Magnetization steps of spins 1 on a triangle between two hexagons

All 15 sites have spin s = 1. H = Σ J Sᵢ·Sⱼ over 24 bonds:
J = 1 on the path 1–2–…–6, the path 7–8–…–12, 1–3, 1–5, 1–6, 2–13, 3–5, 4–14, 6–15, 7–9, 7–11, 7–12, 8–13, 9–11, 10–14, 12–15
Bound the lowest energy E(S) of each total spin. With M the total Sᶻ, which M are provably the ground state's in H − hM?

Bounds on E(S) are rounded outwards (lower ones down, upper ones up), and the largest ε is rounded up. Gaps, steps and percentages come from the printed numbers.

The polarized state has E(15) = 24×1 = 24. A magnon Σ uᵢS⁻ᵢ lowers this by ε if εuᵢ = Σⱼ J sⱼ(uᵢ − uⱼ). Here Σⱼ J sⱼ is 4 on {1,3,5,7,9,11}, 3 on {2,4,6,8,10,12} and 2 on {13,14,15}, which leads to ε(ε − 2)(ε − 5)(ε² − 5ε + 2)(ε² − 8ε + 14)²(ε³ − 10ε² + 28ε − 18)² = 0. The largest ε is the top root of ε³ − 10ε² + 28ε − 18, just under 5.5142 (2-fold). With each spin split into 2s spins 1/2, magnons are bosons whose hard cores and SᶻSᶻ repulsion (J > 0) only raise the energy, so E(15 − k) ≥ 24 − 5.5142k, and ε is the saturation field.

For S = 13, split H − 6M into solvable pieces, whose minima add up to a lower bound. S(A) sums the spins on the sites A, and a ⊗ b → c gives the sizes of two spins and of their sum. M′ is a piece's own M:
  S₂·S₁₃ − 3M′ is least at 1 ⊗ 1 → 2: 1 − 3×2 = −5; likewise S₄·S₁₄, S₆·S₁₅, S₈·S₁₃, S₁₀·S₁₄ and S₁₂·S₁₅
  0.5 S(1,2,3)² − 3M′ is least at spin 2: 0.5×6 − 3×2 = −3; likewise S(1,5,6)², S(3,4,5)², S(7,8,9)², S(7,11,12)² and S(9,10,11)²
The pieces' fields total 2×3 = 6 on every site. Subtract the squares' s(s+1) terms, 18. The sum is −6×5 − 6×3 − 18 = −66, so at M = S, E(S) ≥ −66 + 6S.

A moment bound minimizes ⟨H⟩ requiring only ⟨O†O⟩ ≥ 0 for spin polynomials O of a given degree (at degree 3, scalars and vectors on connected sites), and that S² acts as S(S+1) in the moments used. From degree 2 it also uses two facts about a sector's lowest state: ⟨[H, Sᵢ·Sⱼ×Sₖ]⟩ = 0, and ⟨[O, [H, O]]⟩ ≥ 0 for O = Σ c Sᵢ·Sⱼ. At S = 13 the sizes are 15 (<0.1 s), 547 (1 s) and 1723 (6 s) moments. Certified bounds on E(S), with the pieces retuned for each S:
S | multiplets | magnons ≥ | pieces ≥ | degree 1 ≥ | degree 2 ≥ | degree 3 ≥ | trial ≤
14 | 14 | 18.485 | 18.000 | 5.446 | 18.151 | 18.459 | 18.486
13 | 105 | 12.971 | 12.000 | 0.653 | 12.745 | 13.012 | 13.062
12 | 545 | 7.457 | 6.250 | −3.775 | 7.762 | 8.107 | 8.357
11 | 2170 | 1.943 | 2.000 | −7.845 | 3.182 | 3.589 | 3.900
10 | 6993 | −3.571 | −2.000 | −11.563 | −1.011 | −0.560 | −0.070
9 | 18,837 | −9.086 | −6.000 | −14.932 | −4.827 | −4.352 | −3.753
8 | 43,290 | −14.600 | −10.000 | −17.958 | −8.272 | −7.791 | −7.091
7 | 85,995 | −20.114 | −14.000 | −20.642 | −11.348 | −10.877 | −10.079
6 | 148,785 | −25.628 | −18.000 | −22.987 | −14.054 | −13.601 | −12.735
5 | 224,796 | −31.142 | −20.000 | −24.994 | −16.383 | −15.950 | −15.044
4 | 295,659 | −36.657 | −22.000 | −26.664 | −18.324 | −17.907 | −17.020
3 | 334,425 | −42.171 | −24.000 | −27.999 | −19.864 | −19.449 | −18.646
2 | 315,420 | −47.685 | −26.000 | −29.000 | −20.990 | −20.567 | −19.873
1 | 227,475 | −53.199 | −27.000 | −29.667 | −21.706 | −21.266 | −20.732
0 | 83,097 | −58.713 | −27.000 | −30.001 | −22.033 | −21.559 | −21.114

Relative to the spectrum's width, about 24 + 21.114 = 45.114, the worst gaps to the trial energies are 83% for magnons (at S = 0), 14% for pieces (at S = 1), 29% for degree 1 (at S = 14), 3.0% for degree 2 (at S = 5) and 2.0% for degree 3 (at S = 5).

M = S is lowest wherever its trial energy − hS is below the lower bound − hS′ of every other spin S′. That proves these steps below saturation:
  M = 13 between h = 13.062 − 8.107 = 4.955 and 18.485 − 13.062 = 5.423
  M = 14 between h = 18.486 − 13.012 = 5.474 and 24 − 18.486 = 5.514
The widest of these, at 13/15 of the full M, spans 8.5% of the saturation field. The table leaves M = 0, 1, 2, 3, 4, 5, 6, 7, 8, 9, 10, 11 and 12 undecided.